A particle in a polyiamond of 36 triangles

·· ·· ·· ·· ▲A ·· ·· ·· ·· ·· ··
·· ▲B ▼C ▲D ▼E ▲F ▼G ▲H ▼I ▲J ··
▲K ▼L ▲M ▼N ▲O ▼P ▲Q ▼R ▲S ▼T ▲U
▼V ▲W ▼X ▲Y ▼Z ▲a ▼b ▲c ▼d ·· ··
·· ·· ·· ▼e ·· ▼f ▲g ▼h ▲i ▼j ··

These equilateral triangles of side 1 are joined along their common edges. Bound the lowest eigenvalue λ₁ of the continuum −∇² with hard walls. How much must be known about the higher levels?

Bounds are rounded outwards (lower ones down, upper ones up), and the tabulated levels μ are rounded down and Ritz values up. Gaps come from the printed bounds.

The area is 9√3, so Faber–Krahn gives λ₁ ≥ 1.165. Along the three lattice directions, chord lengths ℓ are at most (6, 5, 4) in P and Q; (5, 5, 4) in E, F, b and c; (6, 4, 4) in N and O. Each chord costs at least π²/ℓ², |∇ψ|² is 2/3 of the three squared derivatives' sum, and no triangle, listed or not, has a smaller Σ1/ℓ² than the first, so λ₁ ≥ (2π²/3)(1/36 + 1/25 + 1/16) ≥ 0.8571.

Crouzeix–Raviart functions are linear on each triangle and match only at edge midpoints. Their lowest level μ obeys μu = 16u − 4s, where s sums u over the other edges of an edge's two triangles. By Collatz–Wielandt, the largest s/u for any positive u on the 44 inner edges bounds μ from below:

edge | u | s | s/u ≤
AE | 29 | 51 + 55 = 106 | 3.656
BC | 17 | 24 + 37 = 61 | 3.589
BL | 24 | 17 + 23 + 47 = 87 | 3.625
CD | 37 | 17 + 51 + 66 = 134 | 3.622
DE | 51 | 29 + 37 + 66 + 55 = 187 | 3.667
DN | 66 | 37 + 51 + 69 + 85 = 242 | 3.667
EF | 55 | 29 + 51 + 45 + 76 = 201 | 3.655
FG | 45 | 55 + 76 + 33 = 164 | 3.645
FP | 76 | 55 + 45 + 91 + 87 = 278 | 3.658
GH | 33 | 45 + 26 + 50 = 121 | 3.667
HI | 26 | 33 + 50 + 12 = 95 | 3.654
HR | 50 | 33 + 26 + 73 + 51 = 183 | 3.660
IJ | 12 | 26 + 16 = 42 | 3.500
JT | 16 | 12 + 31 + 13 = 56 | 3.500
KL | 23 | 24 + 10 + 47 = 81 | 3.522
KV | 10 | 23 + 12 = 35 | 3.500
LM | 47 | 24 + 23 + 69 + 55 = 171 | 3.639
MN | 69 | 66 + 47 + 55 + 85 = 253 | 3.667
MX | 55 | 47 + 69 + 33 + 51 = 200 | 3.637
NO | 85 | 66 + 69 + 91 + 86 = 312 | 3.671
OP | 91 | 76 + 85 + 86 + 87 = 334 | 3.671
OZ | 86 | 85 + 91 + 66 + 73 = 315 | 3.663
PQ | 87 | 76 + 91 + 73 + 79 = 319 | 3.667
QR | 73 | 50 + 87 + 79 + 51 = 267 | 3.658
Qb | 79 | 87 + 73 + 70 + 60 = 290 | 3.671
RS | 51 | 50 + 73 + 31 + 32 = 186 | 3.648
ST | 31 | 16 + 51 + 32 + 13 = 112 | 3.613
Sd | 32 | 51 + 31 + 35 = 117 | 3.657
TU | 13 | 16 + 31 = 47 | 3.616
VW | 12 | 10 + 33 = 43 | 3.584
WX | 33 | 55 + 12 + 51 = 118 | 3.576
XY | 51 | 55 + 33 + 66 + 32 = 186 | 3.648
YZ | 66 | 86 + 51 + 32 + 73 = 242 | 3.667
Ye | 32 | 51 + 66 = 117 | 3.657
Za | 73 | 86 + 66 + 70 + 44 = 266 | 3.644
ab | 70 | 79 + 73 + 44 + 60 = 256 | 3.658
af | 44 | 73 + 70 + 18 = 161 | 3.660
bc | 60 | 79 + 70 + 35 + 36 = 220 | 3.667
cd | 35 | 32 + 60 + 36 = 128 | 3.658
ch | 36 | 60 + 35 + 20 + 17 = 132 | 3.667
fg | 18 | 44 + 20 = 64 | 3.556
gh | 20 | 36 + 18 + 17 = 71 | 3.550
hi | 17 | 36 + 20 + 5 = 61 | 3.589
ij | 5 | 17 | 3.400

So μ ≥ 16 − 4×290/79 = 104/79, from Qb. Liu's bound 1/λ₁ ≤ 1/μ + (0.1893h)² allows for what such functions miss on triangles of side h. With h = 1 it gives λ₁ ≥ 1.257. From above, take a continuous piecewise linear ψ with these values on the lattice with h = 1/2, where dots lie on the wall:

                     ·
                   ·   ·
         ·   ·   ·   4   ·   ·   ·   ·   ·
       ·   4   7  10  10   9   8   6   3   ·
     ·   5  10  14  16  17  15  12   8   3   ·
   ·   4  10  14  18  20  20  17  12   6   2   ·
 ·   3   7  11  15  18  19  18  14   7   ·   ·   ·
   ·   3   5   8  11  13  15  13   8   ·
     ·   ·   ·   4   ·   8   9   7   ·   ·   ·
               ·   ·   ·   4   4   2   0   ·
                 ·       ·   ·   ·   ·   ·

With Σψ² = 6438 and Σψψ′ = 17357 over neighbouring pairs, λ₁ ≤ 32(19314 − 17357)/(19314 + 17357) ≤ 1.708. On finer meshes, the same two methods give:

h | edges | μ | lower | upper | gap/upper | time
1/2 | 196 | 1.50299 | 1.483 | 1.697 | 13% | 10 ms
1/4 | 824 | 1.5526 | 1.547 | 1.624 | 4.7% | 20 ms
1/8 | 3376 | 1.5718 | 1.570 | 1.599 | 1.8% | 50 ms
1/16 | 13664 | 1.579 | 1.578 | 1.590 | 0.75% | 0.7 s (also bounding λ₂ to λ₅)

The finest mesh also proves λ₂ ≥ ρ = 2.95. For a normalized trial state u of energy Λ < ρ and a field σ with div σ = −Λu, let η² = ∫|σ − ∇u|². Lehmann–Goerisch gives 1/λ₁ ≤ 1/Λ + ρη²/(Λ²(ρ − Λ)).

degree | triangles | η² | lower | upper Λ | gap/upper | time
2 | 144 | 0.020 | 1.556 | 1.599 | 2.7% | 20 ms
4 | 144 | 0.0048 | 1.576 | 1.5873 | 0.71% | 30 ms
2 | 272, graded | 0.0028 | 1.5807 | 1.5868 | 0.38% | 30 ms
4 | 400, graded | 2.3×10⁻⁵ | 1.584261 | 1.5843116 | 0.0032% | 70 ms

Keep degree 4 without grading, whose lowest Ritz values are 1.5873, 2.965, 4.582 and 5.084. With n states, ρ must bound level n + 1 and exceed the n-th of these.

n | source of ρ | ρ | λ₁ ≥ | gap/1.5873
1 | two equal discs (Krahn–Szegő) | 2.33 | 1.572 | 0.96%
1 | h = 1/2 | 2.79 | 1.576 | 0.71%
1 | h = 1/4 | 2.91 | 1.576 | 0.71%
1 | h = 1/16 | 2.95 | 1.576 | 0.71%
2 | h = 1/16 | 4.55 | 1.5799 | 0.47%
4 | h = 1/16 | 6.41 | 1.5809 | 0.40%